The lowest band of a hard-walled channel in a stepped magnetic field

H = −∂²/∂x² + (−i∂/∂y − A(x))² + V(x) acts in the continuum strip, with ψ = 0 at x = 0 and ψ = 0 at x = 2.5. The field B = A′ is 2 for 0 < x < 1.5 and 1 for 1.5 < x < 2.5, and A(0) = 0. V is −0.5 for 1.5 < x < 2.5, and otherwise 0. Enclose E, the bottom of the spectrum.

Bounds are rounded outwards (lower ones down, upper ones up), and the parabolas' minima are rounded down. Gaps come from the printed numbers.

Here A = 2x and x + 1.5 in turn. For ψ = e^(iky)f(x), the potential for f is (A − k)² + V, with lowest level E(k). The commutator of the two velocities gives H ≥ B + V ≥ 0.5. Keeping some kinetic energy, H ≥ −0.75∂²/∂x² + ½B + V, a potential with steps 1 and 0 whose spectrum starts above 1.833.

From above, take f = 5x − 2x² on 0 < x < 2.5.
x | ∫f² | ∫f′² | ∫Af² | ∫A²f²
0 to 1.5 | 711/80 | 21/2 | 567/32 | 2187/56
1.5 to 2.5 | 62/15 | 31/3 | 817/60 | 4729/105
The best k is ⟨A⟩ ≈ 2.40656, with energy 1.6000 + 6.4582 − 5.7915 − 0.1587 (the last from V), so E ≤ 2.108.

A ranges from 0 to 4, and beyond those k the potential only rises. In between, E(k) − k² is a minimum of functions linear in k, so it's concave and lies above its chords. Fine step potentials bound E(k) at each node:
k | E(k) ≥ | parabola below E back to the last node (rounded) | its minimum
0 | 5.945 | – | –
2 | 2.177 | k² − 3.8840k + 5.9450 | 2.173 at 1.94
2.5 | 1.984 | k² − 4.8860k + 7.9490 | 1.980 at 2.44
2.7 | 1.990 | k² − 5.1700k + 8.6590 | 1.976 at 2.59
4 | 3.382 | k² − 5.6292k + 9.8989 | 1.976 at 2.81
The weakest stretch, 2.5 to 2.7, gives E ≥ 1.976.

Finite elements at k = 2.575 give E ≤ 1.98070. Adding nodes where the bound is weakest, with each E(k) bounded to five places:
nodes | weakest k | lower | gap/max abs(B) | seconds
2 | 2.32 | 0.5 | 0.74 | 0.07
4 | 2.48 | 1.943 | 0.019 | 0.1
7 | 2.60 | 1.98021 | 2.5e-4 | 0.2
9 | 2.57 | 1.98054 | 8.0e-5 | 0.2
With 9 nodes, the parabolas stay above the unrounded upper bound outside [2.56, 2.6], so any minimizing k lies there.

At k = 2.575, ⟨x⟩ ≈ 1.34, ⟨(A − k)²⟩ ≈ 0.516 and E″ ≈ 1.2, and the regions hold 0.6308 and 0.3692 of the state (uncertified).